Anisotropic Rabi model: bounds on ⟨a†a⟩

A doublet (σz = ±1, σ₊ = σ₋† = |↑⟩⟨↓|) couples to an untruncated oscillator a. In units of a's quantum,
H = a†a + 2.5σz + 0.8(aσ₊ + a†σ₋) + 0.4(a†σ₊ + aσ₋).
Enclose ⟨a†a⟩ in the lowest of the states that H connects to |0,↓⟩ (no quanta).

Bounds are rounded outwards (lower ones down, upper ones up), and pivots are rounded down. Widths come from the printed numbers.

aσ₊ annihilates |0,↓⟩, and a†σ₊ and a†σ₋ alternately generate |0,↓⟩, |1,↑⟩, |2,↓⟩, |3,↑⟩, |4,↓⟩, …. In this chain d(n) = ⟨n|H|n⟩ and β(n) = ⟨n−1|H|n⟩², counting sites from 0.
|2j,↓⟩: d(2j) = 2j − 2.5, β(2j) = 0.64(2j).
|2j+1,↑⟩: d(2j+1) = (2j+1) + 2.5 = 2j + 3.5, β(2j+1) = 0.16(2j+1).
Thus d = −2.5, 3.5, −0.5, 5.5, 1.5, 7.5, 3.5, 9.5, … and β = 0, 0.16, 1.28, 0.48, 2.56, 0.8, 3.84, 1.12, ….

The lowest state is a trial state for H + εa†a, whose lowest level therefore obeys E(ε) ≤ E(0) + ε⟨a†a⟩. So E(0) is needed from above, and E(±ε) from below. The state ψ = (200, −15, 9, −1) has Σψ² = 40307 and Σdψ² = −100000 + 787.5 − 40.5 + 5.5 = −99247.5, and the links subtract 2(3000√0.16 + 135√1.28 + 9√0.48) ≥ 2717.9, so ⟨H⟩ ≤ (−99247.5 − 2717.9)/40307 ≤ −2.5297. Its own value of a†a, (225 + 162 + 3)/40307 ≈ 0.00968, is no bound.

For ε = 0.05, d(2j) = 2.1j − 2.5 and d(2j+1) = 2.1j + 3.55. For any weight q > 0, a link can lower the energy by at most qψ(n)² + (β/q)ψ(n−1)², by a completed square. So H ≥ diag R, with R(n) = d(n) − q(n) − β(n+1)/q(n+1) and q(0) = 0. The weights q(2j) = 0.8(2j) and q(2j+1) = 0.8(2j+1) give
R(2j) = 2.1j − 2.5 − 0.8(2j) − 0.2 = 0.5j − 2.7,
R(2j+1) = 2.1j + 3.55 − 0.8(2j+1) − 0.8 = 0.5j + 1.95.
Beyond site 3, R(n) ≥ R(4) = −1.7 ≥ x = −2.5295, so there the pivots of H − x, eliminated inwards by p(n) = d(n) − x − β(n+1)/p(n+1), are at least q(n). From q(4) = 3.2, rounding down:
p(3): 8.1795 − 2.56/3.2 → 7.3795
p(2): 2.1295 − 0.48/7.3795 → 2.0644
p(1): 6.0795 − 1.28/2.0644 → 5.4594
p(0): 0.0295 − 0.16/5.4594 → 0.0001
All are positive, so E(0.05) ≥ −2.5295.

For ε = −0.05, d(2j) = 1.9j − 2.5 and d(2j+1) = 1.9j + 3.45. The same q gives R(2j) = 0.3j − 2.7 and R(2j+1) = 0.3j + 1.85. Beyond site 3, R(n) ≥ R(4) = −2.1 ≥ x = −2.5304, and from q(4) = 3.2:
p(3): 7.8804 − 2.56/3.2 → 7.0804
p(2): 1.9304 − 0.48/7.0804 → 1.8626
p(1): 5.9804 − 1.28/1.8626 → 5.2931
p(0): 0.0304 − 0.16/5.2931 → 0.0001
So E(−0.05) ≥ −2.5304.

Hence ⟨a†a⟩ ≥ (−2.5295 + 2.5297)/0.05 = 0.004 and ⟨a†a⟩ ≤ (−2.5297 + 2.5304)/0.05 = 0.014. With more digits in the energies, and ⟨a†a⟩ ≈ 0.00919 as the scale:
last site kept | ε | lower | upper | width/⟨a†a⟩
1 | ±0.1 | −0.035 | 0.047 | 8.9
1 | ±0.01 | −0.40 | 0.41 | 88
1 | ±0.001 | −4.04 | 4.05 | 880
3 | ±0.1 | 0.0084 | 0.0101 | 0.18
3 | ±0.01 | 0.0079 | 0.0105 | 0.28
3 | ±0.001 | −0.003 | 0.022 | 2.7
6 | ±0.1 | 0.0085 | 0.0100 | 0.16
6 | ±0.01 | 0.00912 | 0.00926 | 0.015
6 | ±0.001 | 0.009184 | 0.009199 | 0.0016

The curvature −E″(0) ≈ 0.013 adds about 0.013|ε| to the width at small ε, while errors in the energies are divided by |ε|. From the row with last site 6 and ε = ±0.001, 0.009184 ≤ ⟨a†a⟩ ≤ 0.009199.